The order of the low levels of Li₂⁴⁺ beside a charge −1 (isosceles triangle with apex angle 120°, R = 1.25 bohr)

Two electrons move in the continuum around fixed point charges: Li(1) and Li(2) are each a distance R from X, at an angle of 120°, where R = 1.25. In atomic units Ĥ = h₁ + h₂ + 1/r₁₂, with h = −∇²/2 − 3/r_Li(1) + 1/r_X − 3/r_Li(2). Energies omit the Coulomb energy among the centres, −2·3/1.25 + 9/2.165 ≈ −0.643. The point group is C2v, with Li(1) at (0, 1.08, −0.09), X at (0, 0, 0.54) and Li(2) at (0, −1.08, −0.09). Levels are numbered 1¹A₁, 2¹A₁, … in each sector. How much of their order can be proved?

Bounds are rounded outwards (lower ones down, upper ones up). Gaps come from the printed numbers.

The states of h below −0.75 are counted by the eigenvalues above 1 of its Birman–Schwinger kernel. Expanding that in 1950 Sturmians, with a bound on the rest, shows that eigenvalue number 24 is at most 0.965, so there are only 23: 9×a₁ + 7×b₂ + 4×b₁ + 3×a₂. Gaussian orbitals |i⟩ approximate those, and 3×a₁ + b₁ + 3×b₂ + a₂ more allow for correlation. Bounds on their residuals prove h ≥ Σ eᵢ|i⟩⟨i| − 0.75(1 − P), where P projects on all 31. These are the main ones used below, with their radius about the centre of |charge|, their mean inverse distance from each kind of centre (which shows where they sit) and their e:

orbital | √⟨r²⟩ | ⟨1/r_Li(1)⟩ | ⟨1/r_X⟩ | e
1a₁ | 1.21 | 1.70 | 0.81 | −5.140
1b₂ | 1.24 | 1.75 | 0.78 | −5.045
2a₁ | 1.66 | 0.73 | 0.61 | −2.056
1b₁ | 1.84 | 0.61 | 0.61 | −1.930
3a₁ | 1.9 | 0.64 | 0.80 | −1.721
4a₁ | 2.5 | 0.55 | 0.48 | −1.665
2b₂ | 2.6 | 0.56 | 0.42 | −1.580

Without repulsion a configuration has its bare energy, the sum of its e. A state with an electron outside P is only known to lie above −5.140 − 0.75 = −5.890, a ceiling on every bound from these orbitals. Bazley's projection restores part of the repulsion: by Cauchy–Schwarz, 1/r₁₂ is at least the operator that is (Q r₁₂ Q)⁻¹ on a set Q of configurations and 0 elsewhere, so that replacement lowers every level. Here Q holds all 961 products, and the true Ĥ in the same space gives upper bounds (16 s). Each gap is relative to the level's distance below the one-electron ion at −5.139.

level | leading configuration (uncertified) | its bare energy | lower | upper | gap
1¹A₁ | (1a₁)² 58% | −5.140 − 5.140 = −10.280 | −9.734 | −9.727 | 0.15%
1³B₂ | 1a₁ 1b₂ over 99% | −5.140 − 5.045 = −10.185 | −9.725 | −9.719 | 0.13%
1¹B₂ | 1a₁ 1b₂ 96% | −5.140 − 5.045 = −10.185 | −8.623 | −8.456 | 5.0%
2¹A₁ | (1b₂)² 56% | −5.045 − 5.045 = −10.090 | −8.612 | −8.446 | 5.0%
1³A₁ | 1a₁ 2a₁ 91% | −5.140 − 2.056 = −7.196 | −6.637 | −6.622 | 1.0%
3¹A₁ | 1a₁ 2a₁ 79% | −5.140 − 2.056 = −7.196 | −6.591 | −6.562 | 2.0%
1³B₁ | 1a₁ 1b₁ 92% | −5.140 − 1.930 = −7.070 | −6.566 | −6.552 | 0.99%
2³B₂ | 1b₂ 2a₁ 87% | −5.045 − 2.056 = −7.101 | −6.549 | −6.535 | 1.0%
1¹B₁ | 1a₁ 1b₁ 89% | −5.140 − 1.930 = −7.070 | −6.543 | −6.523 | 1.4%
2¹B₂ | 1b₂ 2a₁ 70% | −5.045 − 2.056 = −7.101 | −6.522 | −6.500 | 1.6%
1¹A₂ | 1b₂ 1b₁ 81% | −5.045 − 1.930 = −6.975 | −6.481 | −6.466 | 1.1%
1³A₂ | 1b₂ 1b₁ 86% | −5.045 − 1.930 = −6.975 | −6.480 | −6.466 | 1.1%
2³A₁ | 1a₁ 4a₁ 74% | −5.140 − 1.665 = −6.805 | −6.426 | −6.418 | 0.63%
4¹A₁ | 1a₁ 4a₁ 68% | −5.140 − 1.665 = −6.805 | −6.412 | −6.401 | 0.87%
3¹B₂ | 1b₂ 4a₁ 45% | −5.045 − 1.665 = −6.710 | −6.395 | −6.386 | 0.72%
3³B₂ | 1a₁ 2b₂ 47% | −5.140 − 1.580 = −6.720 | −6.390 | −6.382 | 0.64%
3³A₁ | 1a₁ 3a₁ 83% | −5.140 − 1.721 = −6.861 | −6.356 | −6.340 | 1.3%
5¹A₁ | 1a₁ 3a₁ 74% | −5.140 − 1.721 = −6.861 | −6.315 | −6.278 | 3.2%
4³B₂ | 1b₂ 3a₁ 64% | −5.045 − 1.721 = −6.766 | −6.286 | −6.271 | 1.3%
4¹B₂ | 1b₂ 3a₁ 59% | −5.045 − 1.721 = −6.766 | −6.252 | −6.216 | 3.3%

The same calculation puts every other level at −6.133 or above, so exactly 11·1 + 9·3 = 38 states lie lower, counting each level's spin and spatial degeneracy. The proved order is 1¹A₁ < 1³B₂ < {1¹B₂, 2¹A₁} < 1³A₁ < {3¹A₁, 1³B₁} < {2³B₂, 1¹B₁} < 2¹B₂ < {1¹A₂, 1³A₂} < 2³A₁ < 4¹A₁ < {3¹B₂, 3³B₂} < 3³A₁ < {5¹A₁, 4³B₂} < 4¹B₂, with overlapping enclosures in braces. Repulsion puts 4¹A₁ below 5¹A₁, although 1a₁ 4a₁ starts 0.056 above 1a₁ 3a₁.

Separate Temple–Lehmann bounds with correlated Gaussians narrow 1¹A₁ to [−9.7280307, −9.7279671], 1³B₂ to [−9.7201101, −9.7200977] and 1¹B₂ to [−8.4711720, −8.4711496].

Where one configuration makes up at least half of both a triplet and a singlet of the same symmetry, the best of these enclosures test Hund's rule. The means are those of the pure configuration in each spin:

configuration | levels | ⟨r₁₂⟩ | ⟨1/r₁₂⟩ | singlet − triplet | lower level
1a₁ 1b₂ | 1³B₂, 1¹B₂ | 2.25, 0.733 | 0.465, 1.87 | [1.2489257, 1.2489605] | triplet
1a₁ 2a₁ | 1³A₁, 3¹A₁ | 1.89, 1.82 | 0.623, 0.739 | [0.031, 0.075] | triplet
1a₁ 1b₁ | 1³B₁, 1¹B₁ | 2.08, 1.99 | 0.573, 0.641 | [0.009, 0.043] | triplet
1b₂ 2a₁ | 2³B₂, 2¹B₂ | 1.91, 1.84 | 0.623, 0.723 | [0.013, 0.049] | triplet
1b₂ 1b₁ | 1³A₂, 1¹A₂ | 2.06, 2.04 | 0.579, 0.626 | [−0.015, 0.014] | undecided
1a₁ 4a₁ | 2³A₁, 4¹A₁ | 2.58, 2.55 | 0.479, 0.547 | [0.006, 0.025] | triplet
1a₁ 3a₁ | 3³A₁, 5¹A₁ | 2.10, 2.04 | 0.578, 0.656 | [0.025, 0.078] | triplet
1b₂ 3a₁ | 4³B₂, 4¹B₂ | 2.10, 2.05 | 0.581, 0.646 | [0.019, 0.070] | triplet